A one-dimensional cluster A₂B₂C with contact forces

The real line holds two bosons A of mass 4, two bosons B of mass 1 and one particle C of mass 2. H = Σpᵢ²/2mᵢ + Σgᵢⱼδ(xᵢ − xⱼ) over ten pairs (ħ = 1), where g(AA) = −2, g(AB) = −3, g(AC) = 1, g(BB) = 0 and g(BC) = −2. Is A₂B₂C stable, and where is the bottom E of its spectrum?

Decimal bounds, including those on the margin of stability, are rounded outwards (lower ones down, upper ones up). Percentages come from the printed bounds.

A pair of reduced mass μ has the cusp exp(−κ|x|), with κ = −μg: κ(AA) = 2 × 2 = 4, κ(AB) = 3 × 4/5 = 12/5, κ(AC) = −1 × 4/3 = −4/3, κ(BB) = 0 × 1/2 = 0 and κ(BC) = 2 × 2/3 = 4/3. So A₂ is bound at −½ × 4 × 2 = −4, AB is bound at −½ × 12/5 × 3 = −18/5 and BC is bound at −½ × 4/3 × 2 = −4/3.

Hall–Post: the internal kinetic energy is the sum of the pairs' relative ones with weights (mᵢ + mⱼ)/12, and each weight divides that pair's energy. Dropping the AC repulsion leaves E ≥ −4/(2/3) − 4 × (18/5)/(5/12) − 2 × (4/3)/(1/4) = −3842/75 ≥ −51.2267.

Barta: E is at least the least Hψ/ψ of any positive ψ. The product ψ of the ten cusps cancels every δ, and decays in each gap at the rate a = Σκ of the pairs spanning it. With vᵢ = −∂ᵢ ln ψ/mᵢ, the 16 orderings up to reflection have
ordering | a | v | Hψ/ψ = −Σ½mv²
AABBC | 112/15, 104/15, 52/15, 0 | −28/15, 2/15, 52/15, 52/15, 0 | −856/45
AABCB | 112/15, 104/15, 52/15, 92/15 | −28/15, 2/15, 52/15, −4/3, 92/15 | −168/5
AACBB | 112/15, 104/15, 184/15, 92/15 | −28/15, 2/15, −8/3, 92/15, 92/15 | −776/15
ABABC | 112/15, 44/5, 52/15, 0 | −28/15, −4/3, 4/3, 52/15, 0 | −784/45
ABACB | 112/15, 44/5, 52/15, 92/15 | −28/15, −4/3, 4/3, −4/3, 92/15 | −32
ABBAC | 112/15, 44/5, 152/15, 0 | −28/15, −4/3, −4/3, 38/15, 0 | −4856/225
ABBCA | 112/15, 44/5, 152/15, 112/15 | −28/15, −4/3, −4/3, 4/3, 28/15 | −1312/75
ABCAB | 112/15, 44/5, 44/5, 92/15 | −28/15, −4/3, 0, 2/3, 92/15 | −248/9
ABCBA | 112/15, 44/5, 44/5, 112/15 | −28/15, −4/3, 0, 4/3, 28/15 | −3536/225
ACABB | 112/15, 152/15, 184/15, 92/15 | −28/15, −4/3, −8/15, 92/15, 92/15 | −704/15
ACBAB | 112/15, 152/15, 44/5, 92/15 | −28/15, −4/3, 4/3, 2/3, 92/15 | −88/3
BAABC | 92/15, 44/5, 52/15, 0 | −92/15, −2/3, 4/3, 52/15, 0 | −6584/225
BAACB | 92/15, 44/5, 52/15, 92/15 | −92/15, −2/3, 4/3, −4/3, 92/15 | −1096/25
BABAC | 92/15, 44/5, 152/15, 0 | −92/15, −2/3, −4/3, 38/15, 0 | −1504/45
BACAB | 92/15, 44/5, 44/5, 92/15 | −92/15, −2/3, 0, 2/3, 92/15 | −8864/225
BBAAC | 92/15, 184/15, 152/15, 0 | −92/15, −92/15, 8/15, 38/15, 0 | −2296/45
The least value, in AACBB, proves E ≥ −776/15 ≥ −51.7334. The rate between C and A₂B₂ is 0, so ψ is not normalizable and is no trial state.

The v need not be a gradient. Squaring ∂ᵢ + mᵢvᵢ proves E ≥ −max Σ½mv² whenever the separation speeds of two neighbours, before and after their exchange, add up to at least −2g: 4 for AA, 6 for AB, −2 for AC, 0 for BB and 4 for BC. The optimum rounds to this, with v reversed and negated in mirror images.
ordering | v | Σ½mv²
AABBC | −2.46, −0.46, 3.52, 3.52, 2.34 | 30.3924
AABCB | −2.19, −0.19, 3.33, 0.32, 5.5 | 30.43625
AACBB | −1.4, 0.6, −2.71, 4.3, 4.3 | 30.4741
ABABC | −2.82, −0.96, 1.06, 3.92, 2.04 | 30.4576
ABACB | −2.33, −0.67, 1.81, −1.06, 4.82 | 30.37425
ABBAC | −2.78, −0.47, −0.47, 2.67, 0.66 | 30.3711
ABBCA | −2.8, −0.89, −0.89, 2.15, 2.16 | 30.4258
ABCAB | −2.45, −1.08, 0.33, 1.2, 5.45 | 30.42835
ABCBA | −2.71, −0.96, 0, 0.96, 2.71 | 30.298
ACABB | −1.32, −1.62, −0.31, 4.91, 4.91 | 30.4095
ACBAB | −1.93, −1.98, 0.61, 1.39, 5.48 | 30.43565
BAABC | −5.42, −1.28, 0.72, 4.02, 1.83 | 30.4309
BAACB | −4.98, −0.64, 1.36, −1.35, 4.84 | 30.4539
BABAC | −5.15, −1.46, −0.19, 2.51, 0.56 | 30.4563
BACAB | −5.34, −0.71, 0, 0.71, 5.34 | 30.532
BBAAC | −4.66, −4.66, 0.07, 2.07, 0.37 | 30.4321
In BAABC, for instance, BA has 4.14 + 1.86 = 6 with ABABC, AA has 2 × 2 = 4, AB has 3.3 + 2.7 = 6 with BABAC and BC has −2.19 + 6.19 = 4 with BAACB. Hence E ≥ −30.532.

For an upper bound, let the rate in a gap depend freely on the two groups that it separates: a = 9.2 for A–AB₂C, 5.4 for B–A₂BC, 2.1 for C–A₂B₂, 9.3 for A₂–B₂C, 10.1 for AB–ABC, 10.9 for AC–AB₂, 10.7 for B₂–A₂C and 5.7 for BC–A₂B.
ordering | probability, rounded to sum to 1 | v | Σ½mv² | contacts Σga
AABBC | 0.1244 | −2.3, −0.025, 3.6, 3.6, 1.05 | 24.64 | −18.4 − 27.9 − 4.2 = −50.5
AABCB | 0.0484 | −2.3, −0.025, 3.6, 0.15, 5.4 | 31.66 | −18.4 − 27.9 − 11.4 − 10.8 = −68.5
AACBB | 0.0258 | −2.3, −0.025, −0.7, 5.3, 5.4 | 39.70 | −18.4 + 9.3 − 21.4 = −30.5
ABABC | 0.1146 | −2.3, −0.9, 1.1, 3.6, 1.05 | 20.99 | −27.6 − 30.3 − 17.1 − 4.2 = −79.2
ABACB | 0.0445 | −2.3, −0.9, 1.1, 0.15, 5.4 | 28.01 | −27.6 − 30.3 + 5.7 − 10.8 = −63
ABBAC | 0.0599 | −2.3, −0.9, −0.8, 2.2, 1.05 | 22.09 | −27.6 − 32.7 + 2.1 = −58.2
ABBCA | 0.0137 | −2.3, −0.9, −0.8, 0.85, 2.3 | 22.61 | −27.6 − 21.8 + 9.2 = −40.2
ABCAB | 0.0251 | −2.3, −0.9, 0, 1.175, 5.4 | 28.33 | −27.6 − 20.2 + 10.1 − 16.2 = −53.9
ABCBA | 0.0074 | −2.3, −0.9, 0, 0.9, 2.3 | 21.97 | −27.6 − 20.2 − 20.2 − 27.6 = −95.6
ACABB | 0.0220 | −2.3, −0.85, 0.05, 5.3, 5.4 | 39.93 | 9.2 + 10.9 − 32.1 = −12
ACBAB | 0.0233 | −2.3, −0.85, 0.8, 1.175, 5.4 | 28.96 | 9.2 − 21.8 − 30.3 − 16.2 = −59.1
BAABC | 0.1952 | −5.4, −1.175, 1.1, 3.6, 1.05 | 27.34 | −16.2 − 20.2 − 17.1 − 4.2 = −57.7
BAACB | 0.0759 | −5.4, −1.175, 1.1, 0.15, 5.4 | 34.36 | −16.2 − 20.2 + 5.7 − 10.8 = −41.5
BABAC | 0.1021 | −5.4, −1.175, −0.8, 2.2, 1.05 | 28.44 | −16.2 − 30.3 − 32.7 + 2.1 = −77.1
BACAB | 0.0214 | −5.4, −1.175, 0, 1.175, 5.4 | 34.68 | −16.2 + 10.1 + 10.1 − 16.2 = −12.2
BBAAC | 0.0963 | −5.4, −5.3, −0.05, 2.2, 1.05 | 39.41 | −32.1 − 21.8 + 2.1 = −51.8
The unrounded entries give E ≤ −28.8131, and sums of 3, 8 and 24 such functions, with identical particles told apart and then symmetrized, give −29.0402, −29.1908 and −29.2871 (4.2 s).

Against E ≤ −29.2871, relative gaps are 75% for Hall–Post, 77% for Barta and 3.9% for the unrounded v, whose bound is −30.4320 (50 ms). Dropping the AC repulsion lowers that to −33.623. Uncertified, the optimum's multipliers (and the trial state) give probability 0.162 (0.191) to BAABC, 0.131 (0.112) to BBAAC and 0.081 (0.109) to AABBC, the trial state's three likeliest orderings, while ⟨δ⟩ is 5.49 (5.60) for AA, 3.64 (3.61) for AB, 0.89 (1.33) for AC, 2.27 (2.25) for BB and 2.00 (1.70) for BC.

The same bound on the fragments gives thresholds of at least −27.1160 for C + A₂B₂, at least −16.6401 for BC + A₂B, at least −16.5859 for B + A₂BC, at least −11.0581 for A + AB₂C, at least −8.7588 for AB + ABC, at least −7.2735 for AC + AB₂, at least −6.7452 for A₂ + B₂C and at least −4.0001 for B₂ + A₂C. So A₂B₂C is stable, by at least 2.1711, or about 7.4% of |E|.